XY network of seven spins with a mode that stretches two bonds

With Pauli matrices X, Y, Z, and no cut-off on the quanta, whose energy is the unit,
H = h + a†a + gV(a + a†), g = 0.3,
h = 0.25(X₁ + X₂ + X₃ + X₄ + X₅ + X₆ + X₇) − 0.25(X₁X₂ + Y₁Y₂ + X₂X₃ + Y₂Y₃ + X₂X₅ + Y₂Y₅ + X₃X₄ + Y₃Y₄ + X₃X₅ + Y₃Y₅ + X₃X₆ + Y₃Y₆ + X₃X₇ + Y₃Y₇),
V = X₂X₅ + Y₂Y₅ + X₃X₆ + Y₃Y₆.
Enclose the lowest energy E.

Bounds are rounded outwards (lower ones down, upper ones up). Gaps come from the printed numbers.

h has the lowest level −3.6677. With |A|² = A†A, dropping |a + gV|² leaves h − 0.09V² ≥ −4.467, where
V² = 4 − 2(Z₂Z₅ + Z₃Z₆) + 2(X₂X₃X₅X₆ + X₂Y₃X₅Y₆ + Y₂X₃Y₅X₆ + Y₂Y₃Y₅Y₆).
The bound ignores the commutators
C = [h, V] = 0.5i(Y₂Z₅ + Z₂Y₅ + Y₃Z₆ + Z₃Y₆) − 0.5i(X₁Z₂Y₅ − Y₁Z₂X₅ − X₂Y₃Z₅ + Y₂X₃Z₅ + Z₂X₃Y₅ − Z₂Y₃X₅ + X₂Z₃Y₆ − Y₂Z₃X₆ + Z₃X₄Y₆ − Z₃Y₄X₆ + Z₃X₅Y₆ − Z₃Y₅X₆ − Z₃X₆Y₇ + Z₃Y₆X₇),
D = [V, C] = −X₂ − X₃ − X₅ − X₆ + X₁X₂ + Y₁Y₂ + X₃X₄ + Y₃Y₄ + X₃X₇ + Y₃Y₇ + 2(X₂X₃ + Y₂Y₃ + X₃X₅ + Y₃Y₅) − 2(X₂Z₃Z₅X₆ + Y₂Z₃Z₅Y₆ + Z₂Z₃X₅X₆ + Z₂Z₃Y₅Y₆),
C†C = 4.5 − 0.5(X₁ + X₂ + X₄ + X₅ + X₇) − X₃ + 0.5(X₁X₃ + Y₁Y₃ − Z₁Z₅ − Z₂Z₃ + X₂X₄ + Y₂Y₄ − Z₂Z₆ + X₂X₇ + Y₂Y₇ − Z₃Z₅ + X₃X₆ + X₄X₅ + Y₄Y₅ − Z₄Z₆ + X₄X₇ + Y₄Y₇ − Z₅Z₆ + X₅X₇ + Y₅Y₇ − Z₆Z₇) + 1.5X₂X₅ + Y₂Y₅ − 0.5(X₁X₂X₅ + Y₁X₂Y₅ + X₂Y₃Y₅ + Y₂Y₃X₅ + X₂X₃X₆ + Y₂X₃Y₆ − Z₂Z₃X₆ − X₂Z₅Z₆ − Z₂X₅Z₆ + X₃X₄X₆ + X₃Y₄Y₆ + X₃X₅X₆ + X₃Y₅Y₆ − Z₃Z₅X₆ + X₃X₆X₇ + X₃Y₆Y₇) − X₂X₃X₅ + 0.5(X₁X₂X₃X₅ + X₁Y₂Y₃X₅ + Y₁X₂X₃Y₅ + Y₁Y₂Y₃Y₅ − X₁Z₂Z₃X₆ − Y₁Z₂Z₃Y₆ + X₂X₃Y₅Y₆ + X₂Y₃Y₅X₆ + Y₂X₃X₅Y₆ + Y₂Y₃X₅X₆ + Y₂Y₃Z₅Z₆ + Y₂Z₃Z₅Y₆ + Z₂Y₃Y₅Z₆ + Z₂Z₃Y₅Y₆) + X₂X₃X₅X₆ + Y₂Y₃Y₅Y₆ − Z₂X₃Z₅X₆ − Z₂Y₃Z₅Y₆ − 0.5(X₁Z₂Y₃Y₅Z₆ + X₁Z₂Z₃Y₅Y₆ − Y₁Z₂Y₃X₅Z₆ − Y₁Z₂Z₃X₅Y₆ + Y₂Z₃X₄Z₅Y₆ − Y₂Z₃Y₄Z₅X₆ + Z₂Z₃X₄Y₅Y₆ − Z₂Z₃Y₄Y₅X₆ − Y₂Z₃Z₅X₆Y₇ + Y₂Z₃Z₅Y₆X₇ − Z₂Z₃Y₅X₆Y₇ + Z₂Z₃Y₅Y₆X₇) + 0.5(X₁Z₂Z₃X₄Y₅Y₆ − X₁Z₂Z₃Y₄Y₅X₆ − Y₁Z₂Z₃X₄X₅Y₆ + Y₁Z₂Z₃Y₄X₅X₆ − X₁Z₂Z₃Y₅X₆Y₇ + X₁Z₂Z₃Y₅Y₆X₇ + Y₁Z₂Z₃X₅X₆Y₇ − Y₁Z₂Z₃X₅Y₆X₇).

Eigenstates have ⟨[H, Va]⟩ = ⟨(C − V)a − gV²⟩ = 0. Adding cg times this and its adjoint turns the square into |a + g(1 − c)V − gcC|², and leaves h − g²[(1 + c²)V² − c(1 − c)D + c²C†C]. Its lowest level, a lower bound on E for any c, is at least −4.425 at c = 0.05, −4.402 at 0.1, −4.397 at 0.15, −4.411 at 0.2 and −4.444 at 0.25 (near the best of eleven values tried, 60 ms in all). For c = 0.15 the operator is
h − 0.092025V² + 0.011475D − 0.002025C†C.

The adiabatic bound works with the coordinate q = (a + a†)/2 instead. The zero-point energy of an oscillator of frequency κ gives a†a ≥ (1 − κ²)q² − (1 − κ)/2, and what is left can be minimized at each q. The lowest level of h + 0.6qV is concave in q, so it lies above its chords, and its slope is at most 2.4 in size. At q = −1.4, −1.2, …, 1.4 it is at least −6.07, −5.68, −5.303, −4.94, −4.594, −4.266, −3.957, −3.668, −3.402, −3.16, −2.945, −2.762, −2.778, −3.02, −3.444. With κ = 0.25 the worst piece is −3.488 + 1.815q + 0.9375q² − 0.375, at q ≈ −0.968, so E ≥ −4.742. A finer and wider grid gives −4.741 at κ = 0.25, and a coherent state at q = −0.9 gives E ≤ −4.309.

Ritz gives −4.080 with 1 quantum, −4.247 with 2, −4.3383 with 4 and −4.347253 with 8. From below, E ≥ x if every 128×128 pivot Fₙ = h + n − x − (n + 1)g²VFₙ₊₁⁻¹V is positive, where a completed square shows Fₙ ≥ n/2 for large n. With that and Ritz at 19 quanta, E is in [−4.3472636, −4.3472635] (0.3 s). Relative to the shift from h's level (≈ 0.680) the gaps are 18% (square), 7.3% (commutator) and 58% (adiabatic).

uncertified means | h | V² | D | C†C
lowest level at c = 0 | −3.54 | 10.29 | 11.36 | 18.36
at c = 0.15 | −3.51 | 10.57 | 10.89 | 18.43
Ritz state, with ⟨a†a⟩ ≈ 0.81 | −3.48 | 10.61 | 10.55 | 18.62

As g varies, with the lower bounds on the left:
g | square | commutator (c) | adiabatic (κ) | E | coherent state
0.075 | −3.711 | −3.705 (0.15) | −3.855 (0.82) | [−3.702, −3.701] | −3.698
0.15 | −3.844 | −3.823 (0.15) | −4.078 (0.6) | [−3.809, −3.808] | −3.796
0.225 | −4.086 | −4.041 (0.15) | −4.359 (0.4) | [−4.011, −4.010] | −3.985
0.3 | −4.467 | −4.397 (0.15) | −4.741 (0.25) | [−4.348, −4.347] | −4.309
0.45 | −5.793 | −5.703 (0.1) | −6.079 (0.1) | [−5.634, −5.633] | −5.600
0.6 | −8.003 | −7.937 (0.05) | −8.352 (0.05) | [−7.877, −7.876] | −7.861